One qubit and three modes with transverse and tilted coupling

With Pauli matrices X, Y, Z and untruncated oscillators a, b and c, in units of a's quantum,
H = 0.5Z + a†a + 2b†b + c†c + 0.6X(a + a†) + (X + 0.5Z)(b + b†) + X(c + c†).
Bound the ground energy E from below, by sums of squares and by constraints on the ground state's moments.

Bounds are rounded outwards (lower ones down, upper ones up). Gaps and percentages come from the printed numbers, unless stated otherwise.

H is real. A Ritz state with up to 14 quanta gives E ≤ −2.02205, which is S ≈ 1.52 below the uncoupled level at −0.500. Dropping the squares A†A with A = 0.6X + a, 2A†A with A = 0.5X + 0.25Z + b and A†A with A = X + c leaves −1.985 + 0.5Z, so E ≥ −2.4850, a gap of 0.30 S.

Any other squares A†A may be dropped too, if what remains acts on the qubit alone. Letting A combine a, a†, b, b†, c, c† and qubit operators of the same symmetry gives −2.1820, closing 65% of that gap. Further terms in A, the best pair first, with the runners-up in brackets:
Zc and Zc†: −2.1168, 80% closed (in their place, the pair with iYb would reach about −2.1274 and that with iYc −2.1341).
iYc and iYc†: −2.0740, 89% closed (in their place, the pair with Xb would reach about −2.0747 and that with iYb −2.0768).
iYb and iYb†: −2.0666, 90% closed (in their place, the pair with iYa would reach about −2.0670 and that with Xb −2.0671).
Zb and Zb†: −2.0572, 92% closed (in their place, the pair with Xb would reach about −2.0621 and that with Za −2.0625).
Za and Za†: −2.0535, 93% closed (in their place, the pair with Xb would reach about −2.0558 and that with Xa −2.0563).

Pruned and rounded, such a certificate is H = R + Σ Qᵢⱼvᵢ†vⱼ, with Q positive semidefinite and given by its lower triangle:
v = (X, iY, Z, a, a†, b, c, c†, Zc, Zc†),
Q = [1.353; −0.274, 0.589; 0.25, 0, 0.126; 0.553, −0.052, 0, 0.982; 0.047, −0.052, 0, 0, 0.018; 1, 0, 0.5, 0, 0, 2; 0.42, −0.041, 0, −0.018, 0.001, 0, 0.461; 0.042, −0.048, 0, −0.001, 0.018, 0, −0.006, 0.02; −0.058, 0.477, 0, 0.022, −0.01, 0, 0.024, −0.004, 0.488; −0.051, 0.061, 0, 0.01, −0.022, 0, 0.004, −0.024, 0.006, 0.031].
Expanding reproduces H's terms with oscillators, for example:
Xa: 0.553 + 0.047 = 0.6
Xb: 1
Zb: 0.5
Xc: 0.42 + 0.042 + 0.477 + 0.061 = 1
a†a: 0.982 + 0.018 = 1
b†b: 2
c†c: 0.461 + 0.02 + 0.488 + 0.031 = 1
iYa: 0.052 − 0.052 = 0
iYc: 0.058 − 0.051 + 0.041 − 0.048 = 0
ac: −0.001 + 0.001 = 0
What remains is R = −2.137, so E ≥ −2.137. This short version closes 75% of the first gap.

Allowing every A that is linear in the oscillators is the same as minimizing ⟨H⟩ over moments of degree 2 with all ⟨A†A⟩ ≥ 0, and gives −2.0504. An eigenstate also has ⟨[H, O]⟩ = 0, which that optimum violates. Of the most violated cases, these four gain most, with shares from unrounded bounds:
[H, Xc] = −1 − Xc + iYc + i(Ybc + Yb†c) has the mean 0.064. Imposed alone, it closes 8.7% of what is left.
[H, Xa] = −0.6 − Xa + iYa + i(Yab + Yb†a) has the mean 0.039. Imposed alone, it closes 2.9% of what is left.
[H, Zc] = −iY − Zc − 1.2i(Yac + Ya†c) − 2i(Ybc + Yb†c + Yc² + Yc†c) has the mean 0.073. Imposed alone, it closes 2.3% of what is left.
[H, Xb] = −1 + 0.5iY − 2Xb + iYb + i(Yb² + Yb†b) has the mean 0.042. Imposed alone, it closes 2.2% of what is left.
A ground state has ⟨O†[H, O]⟩ ≥ 0 as well, since O cannot lower its energy. The cases that limit the fourth moments are
O = a²: ⟨1.2Xa†²a + 2a†²a²⟩ ≤ 0.
O = ab: ⟨Xa†b†a + 0.5Za†b†a + 0.6Xa†b†b + 3a†b†ab⟩ ≤ 0.
O = ac: ⟨Xa†c†a + 0.6Xa†c†c + 2a†c†ac⟩ ≤ 0.
O = b²: ⟨2Xb†²b + Zb†²b + 4b†²b²⟩ ≤ 0.
O = bc: ⟨Xb†c†b + Xb†c†c + 0.5Zb†c†c + 3b†c†bc⟩ ≤ 0.
O = c²: ⟨2Xc†²c + 2c†²c²⟩ ≤ 0.

In the table O runs over the products whose commutator fits the degree, and ⟨Oᵢ†[H, Oⱼ]⟩ is a positive matrix.
constraints | moments | lower bound | gap/S | time
degree 2: squares | 59 | −2.0504 | 0.019 | 10 ms
and [H, O] | 59 | −2.0310 | 0.0059 | 20 ms
and O†[H, O] | 59 | −2.0310 | 0.0059 | 40 ms
degree 4: squares alone | 429 | −2.0504 | 0.019 | 0.4 s
and O†[H, O] for O = a², ab, ac, b², bc, c² | 429 | −2.0261 | 0.0027 | 0.3 s
and [H, O] | 429 | −2.02247 | 2.8e-4 | 0.5 s
and O†[H, O] | 429 | −2.02216* | 7.2e-5 | 0.9 s
*Proved, but the solver was too inaccurate to tell whether these constraints give more.
Squares of degree 4 alone gain nothing, as their quartic terms cannot cancel. The solver's residuals are bounded with the ground state's ‖aᵏψ‖ ≤ 0.6ᵏ, ‖bᵏψ‖ ≤ 0.75ᵏ and ‖cᵏψ‖ ≤ 1, which follow from taking those powers for O. Maximizing ⟨H⟩ under the last row's constraints gives E ≤ −1.993 with no trial state.

With ⟨H⟩ held below the Ritz bound, the sixth row encloses these moments of the equal mixture of ground states:
moment | first row's optimum (uncertified) | proved
⟨Z⟩ | −0.329 | [−0.302, −0.296]
⟨Xa⟩ | −0.544 | [−0.546, −0.540]
⟨Xb⟩ | −0.503 | [−0.513, −0.508]
⟨Zb⟩ | −0.161 | [−0.176, −0.171]
⟨Xc⟩ | −0.906 | [−0.910, −0.901]
⟨a²⟩ | 0.326 | [0.324, 0.328]
⟨a†a⟩ | 0.312 | [0.313, 0.320]
⟨b†b⟩ | 0.283 | [0.291, 0.297]
⟨c†c⟩ | 0.867 | [0.87, 0.89]